Ground state of 10 particles with the Coulomb repulsion 1/r on a cone

10 identical classical particles lie on the cone z = ρ, ρ ≤ 1 (ρ is the distance from the z axis). Each of the 45 pairs adds v = 1/r, with r the straight-line distance. Enclose the lowest energy E₀ over all configurations.

Bounds, including the cost of any other n, are rounded outwards (lower ones down, upper ones up). Gaps come from the printed bounds.

The tangent in r² at r = 1.49 gives v ≥ 1.0067 − 0.15116r² (rounded outwards). All points lie in a ball of squared radius 1, so Σ_pairs r² ≤ 100, and E₀ ≥ 30.18. A regular 10-gon at ρ = 1 has the distances 0.618, 1.176, 1.618, 1.902, 2. Unrounded, they give v = 1.618, 0.8507, 0.6180, 0.5257, 0.5000, so E₀ ≤ 38.63.

The best of 600 numerical descents (point group C9v), with its particles grouped by place on the meridian, and with distances and energies from the unrounded positions:
particles | ρ | z | azimuths φ (°) | nearest r | Σv within
1 | 0 | 0 | – | 1.414 | 0
9 | 1 | 1 | 0 40 80 120 160 200 240 280 320 | 0.684 | 29.9234492
Pairs between rows add 6.3639610. The total, verified and rounded up, gives E₀ ≤ 36.28742.

Let K(x, x′) = Σ_m K_m(s, s′) cos m(φ − φ′), s being the place on the meridian. If each K_m is a positive semidefinite form in a few functions of s, then Σ_ij K, with i = j included, is a sum of squares. Subtracting it and sharing the one-body terms among the pairs gives E₀ ≥ 45 min [v − 2K(x, x′) + W(x) + W(x′)] with W = −K(x, x)/9. With functions adapted to the trial configuration above, a semidefinite program picks K at sampled positions, and the minimum is then bounded rigorously on small cells that cover all positions. Its dual, the relaxed optimum, is a pair distribution that no configuration need have. The table gives its (uncertified) particle count and mean z in zones cut midway between the rows above. Gaps are relative to 10a|v′(a)| = 14.6, with a = 0.684 the median nearest distance.
functions for m = 0, 1, … | relaxed optimum | lower bound | gap | seconds
3 1 1 | 1 at ≈0, 9 at 1 | 33.20 | 21% | 5.0
4 2 1 1 1 | 1 at ≈0, 9 at 1 | 35.595 | 4.7% | 4.8
5 3 3 2 1 1 1 | 1 at ≈0, 9 at 1 | 36.2262 | 0.42% | 5.0
7 5 4 4 3 2 2 1 1 1 | 1 at ≈0, 9 at 1 | 36.28621 | 0.0083% | 6.9

A harmonic costs nothing on a thin ring where its own sum vanishes. On the trial's largest row, the unrounded angles give Σ_ij cos m(φ − φ′) = 0, 0, 0, 0, 0, 0, 0, 0, 81 for m = 1 to 9. Most of the best kernel's gap of 0.00121 is lost in passing from sampled positions to whole cells.

The number n of particles with z < 0.5 is 1 in the trial and 1 in the best kernel's relaxed optimum. Once n is fixed, pairs with two, one or no particles there can have separate minima. For n = 1 a new kernel gives 9 × 0.73904751 + 36 × 0.82319442 ≥ 36.28642. One more kernel is made for n = 0 and one for n = 2 to 10 together (18 s in all), and each n takes the best bound from any kernel, the earlier ones included:
n | E, at least
0 | 37.89551
1 | 36.28642
2 | 36.67114
3 | 37.28270
4 to 10 | 37.92637
Every ground state thus has n = 1, and any other n costs at least 0.38 more. In all, 36.28642 ≤ E₀ ≤ 36.28742, a gap of 0.0068% against the tangent's 42%.